Barta's bound for the XY model on a 7-site fragment of the face-centred cubic lattice

For 7 spins 1/2, H = Σ (−SᵢˣSⱼˣ − SᵢʸSⱼʸ) over 12 bonds: 1–2, 2–3, 2–4, 2–5, 2–6, 2–7, 3–5, 3–7, 4–6, 4–7, 5–7, 6–7. Bound the lowest energy E with total Sᶻ = 1/2, and the step from E to the lowest energy with Sᶻ = 3/2.

Bounds are rounded outwards (lower ones down, upper ones up) unless marked “about”, and the stars' minima are rounded down. Errors and the step's range come from the printed bounds.

Every exchange element is −1/2, though the graph has odd loops, so E ≥ min Hψ/ψ for any ψ > 0 on the 35 configurations with 3 spins down. If a counts antiparallel bonds, ψ = 1 has Hψ/ψ = −0.5a. As a is at most 8 and averages 12×2×3×4/(7×6) = 48/7, −4 ≤ E ≤ −3.428.

Take ψ = tᵃ with t = 1.15. Exchanging an antiparallel bond's spins adds −½t^(the change in a) to the diagonal energy. The worst configuration at each a:
a | configurations | down spins of the worst | Hψ/ψ
8 | 9 | {2,3,4} | −½(4 + 4t⁻¹) ≥ −3.740
7 | 16 | {3,4,7} | −½(3t + 4) ≥ −3.725
6 | 6 | {2,3,5} | −½(2t² + 2t + 2t⁻¹) ≥ −3.343
5 | 4 | {3,5,7} | −½(2t³ + 2t² + t) ≥ −3.419
So E ≥ −3.740. Raising t worsens the row a = 7, and lowering it a = 8. Numerically, those values of a hold 46% and 40% of the true state's weight.

For comparison, a star of d bonds with Sᶻ = m has its lowest level at −Δ/4 − ½√((d+1)²/4 + (Δ² − 1)m²) if |m| ≤ (d − 1)/2, where Δ = 0 is the zz coupling. Its polarized states, at Δd/4, lie higher. H is half the sum of the stars of 1, 3, 5 and 6 bonds around every site, with the minima −2/4, −4/4, −6/4 and −½√(3.5² − 1×0.5²), so E ≥ ½(−0.5 − 4×1 − 1.5 − 1.733) = −3.8665.

The eigenvector certifies −3.52370 ≤ E ≤ −3.52369. Barta's and Rayleigh's bounds, each optimized, with parameters counted after symmetry and errors relative to that upper end:
  tᵃ (1 parameter): −3.733 (5.9%) and −3.503 (0.59%)
  a factor per bond and site (7 parameters): −3.5333 (0.27%) and −3.52362 (0.0020%)
  + pairs at distance 2 (7 parameters): −3.5333 (0.27%) and −3.52362 (0.0020%)
Rayleigh's best t is about 1.197, and at its unrounded value Barta's bound is about −3.80.

With 2 spins down, such functions give [−3.07307, −3.07306]. So by them alone the step lies between −3.07307 + 3.52362 = 0.45055 and −3.07306 + 3.5333 = 0.46024. That sector's eigenvector certifies [−3.07307, −3.07306], and the two eigenvectors narrow the difference to [0.45062, 0.45064].